Handy–Bessis bounds for the double well x⁶ − 0.25x⁴ − 0.1x²

A particle on the whole line has H = p² + V, with V = x⁶ − 0.25x⁴ − 0.1x² and ħ = 2m = 1. V has local minima of −0.0257 at x ≈ ±0.533; a local maximum of 0 at x = 0. Bound the lowest level, E₀.

Bounds, including derived ones, are rounded outwards (lower ones down, upper ones up). Widths come from the printed numbers.

The lowest state has no node, so μₜ = ∫xᵗψ dx are the moments of a positive measure. For a test function h, (H − E)h = R with
  R = −h″ + (x⁶ − 0.25x⁴ − 0.1x² − E)h.
At E = E₀, ∫Rψ dx = 0. Taking h = xᵗ for even t gives
  μₜ₊₆ − 0.25μₜ₊₄ − 0.1μₜ₊₂ − Eμₜ − t(t − 1)μₜ₋₂ = 0
With μ₀ = 1, in terms of E, μ₂ and μ₄,
  μ₆ = E + 0.1μ₂ + 0.25μ₄
  μ₈ = (160 + 20E + 2μ₂ + 80Eμ₂ + 13μ₄)/80
  μ₁₀ = (800 + 260E + 19226μ₂ + 400Eμ₂ + 105μ₄ + 1600Eμ₄)/1600
  μ₁₂ = (2080 + 420E + 6400E² + 19242μ₂ + 1680Eμ₂ + 192209μ₄ + 3200Eμ₄)/6400
  μ₁₄ = (16800 + 7428180E + 64000E² + 966818μ₂ + 14800Eμ₂ + 128000E²μ₂ + 2753885μ₄ + 49600Eμ₄)/128000

Their Hankel matrix must be positive. For instance,
  μ₂μ₆ − μ₄² = Eμ₂ + 0.1μ₂² + 0.25μ₂μ₄ − μ₄² ≥ 0
  μ₄μ₈ − μ₆² = −E² − 0.2Eμ₂ + 2μ₄ − 0.25Eμ₄ − 0.01μ₂² − 0.025μ₂μ₄ + Eμ₂μ₄ + 0.1μ₄² ≥ 0
Where that fails, some h has R > 0, which the integral above forbids at E₀. At E = 0.7,
  h = x⁴ − 8x² + 17
  h″ = 12x² − 16
  R = x¹⁰ − 8.25x⁸ + 18.9x⁶ − 4.15x⁴ − 8.1x² + 4.1
R is positive, with minimum 0.82 at x ≈ ±0.755. As h > 0 too, the local energy E + R/h exceeds E, and E₀ > 0.7 (Barta).
At E = 1.4,
  h = x⁶ − 16x⁴ + 90x² − 130
  h″ = 30x⁴ − 192x² + 180
  R = x¹² − 16.25x¹⁰ + 93.9x⁸ − 152.3x⁶ + 15.9x⁴ + 79x² + 2
R is positive, with minimum 2.0 at x = 0. Here h changes sign at x ≈ ±1.47. Kept only where h < 0, so that hR < 0, the test function is a trial state of energy below E, so E₀ < 1.4.
The table has the best bounds found as more moments are used, each with an exactly checked h. Diagonalization guides the search for E. The interval's width is relative to the first excitation energy, E₁ − E₀ ≈ 3.01.

moments up to | largest parity block | E₀ | width | seconds
x⁶ | 2 | ≥ −0.1 | — | 0.02
x⁸ | 3 | ≥ −0.1 | — | 0.02
x¹⁰ | 3 | ≥ 0.80 | — | 0.03
x¹² | 4 | [0.92, 1.31] | 0.13 | 0.03
x¹⁴ | 4 | [0.92, 1.092] | 0.057 | 0.03
x¹⁶ | 5 | [0.999, 1.092] | 0.031 | 0.04
x²⁰ | 6 | [1.033, 1.0512] | 0.0060 | 0.05
x²⁴ | 7 | [1.0483, 1.0512] | 9.6×10⁻⁴ | 0.05
x²⁸ | 8 | [1.04879, 1.04914] | 1.2×10⁻⁴ | 0.06
x³² | 9 | [1.048968, 1.049009] | 1.4×10⁻⁵ | 0.07
x⁴⁰ | 11 | [1.0489990, 1.04900012] | 3.7×10⁻⁷ | 0.1

Any positive factor may multiply both the measure and the test function, which changes the recursion. With moments up to x¹⁴, and factors scaled to the diagonalized state's size:

factor | E₀ | width
exp(−0.3x²) | [0.98, 1.13] | 0.050
exp(−0.8x²) | [1.033, 1.16] | 0.042
exp(−2x²) | [1.014, 1.13] | 0.039
exp(−0.2x⁴) | [1.020, 1.15] | 0.043
exp(−0.5x⁴) | ≤ 1.074 | —
exp(−x⁴) | ≤ 1.23 | —

With the factor exp(−2x²),
  R = −h″ + 8xh′ + (x⁶ − 0.25x⁴ − 16.1x² + 4 − E)h
  μₜ₊₆ − 0.25μₜ₊₄ − 16.1μₜ₊₂ + [4(2t + 1) − E]μₜ − t(t − 1)μₜ₋₂ = 0
At E = 1,
  h = x⁶ + 2.3x⁴ + 3.43x² + 2.3
  h′ = 6x⁵ + 9.2x³ + 6.86x
  h″ = 30x⁴ + 27.6x² + 6.86
  R = x¹² + 2.05x¹⁰ − 13.245x⁸ + 15.4125x⁶ − 5.298x⁴ + 0.54x² + 0.04
R is positive, with minimum 0.035 at x ≈ ±0.500. Also h > 0, so E₀ > 1.
At E = 1.056,
  h = x¹⁰ − 2x⁸ − 5.4x⁶ − 18x⁴ − 26.44x² − 17.96
  h′ = 10x⁹ − 16x⁷ − 32.4x⁵ − 72x³ − 52.88x
  h″ = 90x⁸ − 112x⁶ − 162x⁴ − 216x² − 52.88
  R = x¹⁶ − 2.25x¹⁴ − 21x¹² + 98.494x¹⁰ − 158.888x⁸ + 115.3524x⁶ − 36.818x⁴ + 4.27664x² + 0.00576
R is positive, with minimum 0.0058 at x = 0. Here h changes sign at x ≈ ±2.11, so E₀ < 1.056.

moments up to | E₀ with this factor | width | seconds
x⁶ | ≥ −22.4 | — | 0.02
x⁸ | [−8.2, 4.4] | 4.2 | 0.03
x¹⁰ | [0.1, 2.2] | 0.70 | 0.02
x¹² | [1.014, 1.42] | 0.13 | 0.03
x¹⁴ | [1.014, 1.13] | 0.039 | 0.03
x¹⁶ | [1.014, 1.0540] | 0.013 | 0.03
x²⁰ | [1.0482, 1.0523] | 0.0014 | 0.04
x²⁴ | [1.04871, 1.04909] | 1.3×10⁻⁴ | 0.04
x²⁸ | [1.048991, 1.049027] | 1.2×10⁻⁵ | 0.05
x³² | [1.0489970, 1.0490006] | 1.2×10⁻⁶ | 0.07
x⁴⁰ | [1.04899971, 1.04899976] | 1.7×10⁻⁸ | 0.1

Perturbation theory about the oscillator 2.56x², whose lowest state is exp(−0.8x²), multiplies that state by 1 + h₁ + h₂ + …, with
  h₁ = (27447x² − 12600x⁴ − 6400x⁶)/122880
  h₂ = (26329272795x² + 15046729236x⁴ + 3843134400x⁶ + 1735353600x⁸ + 1013760000x¹⁰ + 163840000x¹²)/120795955200
Its partial sums, of the terms as rounded, compare with the best bounds on E₀ as follows.

order | energy term | sum | (sum − nearer bound)/(E₁ − E₀)
0 and 1 | 23619/20480 ≈ 1.153 | 1.153 | 0.035
2 | ≈ −0.436 | 0.717 | −0.11
3 | ≈ 3.270 | 3.987 | 0.98
4 | ≈ −46.435 | −42.448 | −14

Let E* be the lowest level for odd states. With test functions x exp(−2x²) h,
  R = −h″ + (8x − 2x⁻¹)h′ + (x⁶ − 0.25x⁴ − 16.1x² + 12 − E)h
  μₜ₊₆ − 0.25μₜ₊₄ − 16.1μₜ₊₂ + [4(2t + 3) − E]μₜ − t(t + 1)μₜ₋₂ = 0
  μ₆ = −12 + E + 16.1μ₂ + 0.25μ₄
  μ₈ = (240 + 20E − 1918μ₂ + 80Eμ₂ + 1293μ₄)/80
  μ₁₀ = (−307920 + 25860E + 437146μ₂ + 400Eμ₂ − 57495μ₄ + 1600Eμ₄)/1600
At E = 3.8,
  h = x⁶ + 6x⁴ + 8x² + 6.3
  h′ = 6x⁵ + 24x³ + 16x
  h″ = 30x⁴ + 72x² + 16
  R = x¹² + 5.75x¹⁰ − 9.6x⁸ − 36.1x⁶ + 68.825x⁴ − 27.83x² + 3.66
R is positive, with minimum 0.41 at x ≈ ±0.509. Also h > 0, so E* > 3.8.
At E = 4.2,
  h = x⁸ − 3.5x⁶ − 4x⁴ − 10x² − 7
  h′ = 8x⁷ − 21x⁵ − 16x³ − 20x
  h″ = 56x⁶ − 105x⁴ − 48x² − 20
  R = x¹⁴ − 3.75x¹² − 19.225x¹⁰ + 119.15x⁸ − 207.4x⁶ + 150.55x⁴ − 45.3x² + 5.4
R is positive, with minimum 0.40 at x ≈ ±1.02. Here h changes sign at x ≈ ±2.20, so E* < 4.2.
Moments up to x⁴⁰ put E* in [4.06313864, 4.06313877], and E* − E₀ in [3.01413888, 3.01413906].